Heat-bath dynamics of sequences of 5 letters with forbidden neighbours

Each site of an infinite chain holds one of a, b, c, d, e. There may be no string ae, bd, cc, db, de, ea, ed or ee. All allowed configurations have equal weight. At rate 1 each site is redrawn given all the others. Bound the generator's gap Δ in equilibrium.

All bounds are rounded outwards (lower ones down, upper ones up). The percentage width comes from the printed bounds, as does the percentage after “at least”, which is rounded down.

Minus the generator is H = Σhᵢ, with projectors hᵢ = 1 − (conditional average over site i). In each context, with a dot for that site, the odds of a:b:c:d:e are
1:1:1:1:0 in a·a
1:1:1:0:0 in a·b b·a
1:1:0:1:0 in a·c c·a
1:0:1:1:0 in a·d d·a d·d
0:1:1:0:0 in a·e b·e e·a e·b e·e
1:1:1:0:1 in b·b
1:1:0:0:1 in b·c c·b
1:0:1:0:0 in b·d d·b
1:1:0:1:1 in c·c
1:0:0:1:0 in c·d d·c
Elsewhere its value is forced.
The moves connect all fillings of 2 or more sites, so only constants are invariant.

Path coupling gives Δ ≥ κ if a one-site difference between two copies always heals faster, by κ, than it spreads. The same update rule extends to forbidden configurations, so the copies may pass through those. The difference heals at rate 1, and spreads at the total variation by which it shifts a neighbour's law. When the site beyond is a, b, c, d, e, that is:
difference | either side | worst total
a/b | 1/4, 1/4, 1/3, 1/3, 0 | 2/3
a/c | 1/4, 1/3, 1/4, 1/3, 1/2 | 1
a/d | 1/4, 1/3, 1/3, 0, 1/2 | 1
a/e | 1/2, 1/3, 2/3, 2/3, 0 | 4/3
b/c | 1/3, 1/4, 1/4, 1/2, 1/2 | 1
b/d | 1/3, 1/2, 2/3, 1/3, 1/2 | 4/3
b/e | 1/3, 1/2, 2/3, 1/2, 0 | 4/3
c/d | 1/3, 2/3, 1/2, 1/3, 1 | 2
c/e | 2/3, 2/3, 3/4, 1, 1/2 | 2
d/e | 2/3, 1/2, 1, 2/3, 1/2 | 2
So κ = 1 − 2 = −1, which fails.

On 2 free sites (in parentheses) between fixed ones, the slowest blocks of H are
b(aa,ac,ad,ba,bc,ca,cd,ec)d (and 1 more with this spectrum): [[8,−2,−2,−2,0,−2,0,0], [−2,8,−2,0,−2,0,0,−2], [−2,−2,7,0,0,0,−3,0], [−2,0,0,7,−3,−2,0,0], [0,−2,0,−3,7,0,0,−2], [−2,0,0,−2,0,7,−3,0], [0,0,−3,0,0,−3,6,0], [0,−2,0,0,−2,0,0,4]]/6, characteristic polynomial x(x − 1)(x − 2)²(36x⁴ − 144x³ + 199x² − 110x + 20), eigenvalues 0, 0.365, 0.738, 1, 1.26, …
c(aa,ab,ad,ba,bb,be,da,dd,eb)c: [[8,−2,−2,−2,0,0,−2,0,0], [−2,8,−2,0,−2,0,0,0,−2], [−2,−2,7,0,0,0,0,−3,0], [−2,0,0,8,−2,−2,−2,0,0], [0,−2,0,−2,8,−2,0,0,−2], [0,0,0,−2,−2,4,0,0,0], [−2,0,0,−2,0,0,7,−3,0], [0,0,−3,0,0,0,−3,6,0], [0,−2,0,0,−2,0,0,0,4]]/6, eigenvalues 0, 1/3, 1/2, 1 (×2), 3/2, …
d(ab,ac,cb,dc)e (and 1 more with this spectrum): [[2,−1,−1,0], [−1,2,0,−1], [−1,0,1,0], [0,−1,0,1]]/2, characteristic polynomial x(x − 1)(2x² − 4x + 1), eigenvalues 0, (2 − √2)/2, 1, (2 + √2)/2

The transfer matrix on a, b, c, d, e is [[1,1,1,1,0], [1,1,1,0,1], [1,1,0,1,1], [1,0,1,1,0], [0,1,1,0,0]]. From x⁵ − 3x⁴ − 4x³ + 6x² + 4x − 1 = 0 its top eigenvalue is 3.568, with eigenvector (1, 0.9371, 0.8934, 0.7373, 0.5131). Unrounded, these give P(a) = 0.287, P(b) = 0.252, P(c) = 0.229, P(d) = 0.156, P(e) = 0.076.

Upper bounds. A test function Σₓe^(ikx)uₓ gives Δ ≤ f/S, its Dirichlet form over its variance, per site. Below, [w] is 1 where the string w occurs and 0 elsewhere. For u = [c] at k = π, f sums probability × rate × |change|² over one direction of each move that contributes: a(c→a)a 0.022552 × 1/4 × 1; a(c→a)b 0.021135 × 1/3 × 1; a(c→a)d 0.016629 × 1/3 × 1; a(c→b)a 0.022552 × 1/4 × 1; a(c→b)b 0.021135 × 1/3 × 1; a(c→b)e 0.011571 × 1/2 × 1; a(d→c)a 0.022552 × 1/4 × 1; a(d→c)d 0.016629 × 1/3 × 1; b(c→a)a 0.021135 × 1/3 × 1; b(c→a)b 0.019806 × 1/4 × 1; b(c→a)d 0.015583 × 1/2 × 1; b(c→b)a 0.021135 × 1/3 × 1; b(c→b)b 0.019806 × 1/4 × 1; b(c→b)e 0.010843 × 1/2 × 1; b(e→c)b 0.019806 × 1/4 × 1; d(c→a)a 0.016629 × 1/3 × 1; d(c→a)b 0.015583 × 1/2 × 1; d(c→a)d 0.012261 × 1/3 × 1; d(d→c)a 0.016629 × 1/3 × 1; d(d→c)d 0.012261 × 1/3 × 1; e(c→b)a 0.011571 × 1/2 × 1; e(c→b)b 0.010843 × 1/2 × 1; e(c→b)e 0.0059365 × 1/2 × 1. S is the Fourier sum of the covariances at all distances, and both come from unrounded values. The best few distinct bounds from each length of string, with k the best multiple of π/2 or π/3 for each u:
u | mean | covariance at distance 0, 1, … | k | S | f | Δ ≤
[c] | 0.229 | 0.177, −0.0525, 0.0195 | π | 0.3433 | 0.1313 | 0.383
[b] − [d] | 0.0960 | 0.399, 0.105, 0.0444 | 0 | 0.748 | 0.300 | 0.402
[c] − [d] | 0.0731 | 0.380, −0.0676, 0.0440 | π | 0.6335 | 0.2754 | 0.435
[c] − [e] | 0.154 | 0.281, −0.0973, 0.0396 | π | 0.600 | 0.195 | 0.325
[be] | 0.0387 | 0.0372, −0.00150, 0.00154 | π | 0.04316 | 0.04162 | 0.965
[ce] | 0.0369 | 0.0355, −0.00136, 0.00154 | π | 0.0432 | 0.0403 | 0.933
Optimizing u on 2, 3, 4 sites (12, 44, 156 parameters, 0.1 s) gives Δ ≤ 0.310, 0.295, 0.294 at k = 0.

Lower bounds. Let εₘ be the least nonzero level of m consecutive terms with the worst fixed boundary. Terms more than 1 apart commute, so their products are ≥ 0, and ‖h‖ ≤ 1. Squaring the block and adding its translates, as Knabe did, then gives Δ ≥ (mεₘ − 1)/(m − 1). Gosset and Mozgunov's weights j(m + 1 − j) on the terms give (25/21)(ε₄ − 1/5) at m = 4. More flexibly, a semidefinite program makes Σᵢⱼhᵢhⱼ/(m − |i − j|) − γΣhᵢ/m + Y⊗1 − 1⊗Y ≥ 0 on the block, where Y acts on the excited states of m − 1 terms, within each class of strings that they connect. Over all translates Y cancels and only distant products are missing, so H² ≥ γH and Δ ≥ γ.
m | largest matrix | εₘ ≥ | that boundary | Knabe | Gosset–Mozgunov | unknowns in Y | γ | seconds
2 | 13 | 0.2928 | d…e | none | none | 54 | fails (≈ −0.025) | 0.1
3 | 47 | 0.3406 | c…e | 0.0109 | 0.0563 | 929 | 0.266 | 1
4 | 166 | 0.3285 | c…c | 0.104 | 0.152 | – | not run | 0.3

What mattered at m = 3. Each version of that inequality is limited by a worst block state (uncertified), whose products at distance 0, 1, … add up to about the best γ, in units of its energy. With Y = 0 it has 23, 54, 23% of its energy on successive terms (averaged over degenerate states), whereas Y forces equal shares.
version | % of its energy in the leading contexts | products by distance | γ
Y = 0 | a·c: 16, c·a: 16, a·e: 8, e·a: 8, the rest: 52 | 1.0000, −1.0032, 0.0601 | 0.0568
no products beyond distance 1 | b·b: 19, a·a: 13, b·c: 11, c·b: 11, the rest: 46 | 1.000, −0.890 | 0.110
full | a·a: 14, c·c: 11, b·b: 10, a·c: 9, the rest: 56 | 1.000, −0.773, 0.039 | 0.266

So 0.266 ≤ Δ ≤ 0.294, a width of 9.5% of the upper bound. The level ε₄ exceeds Δ by at least 11%.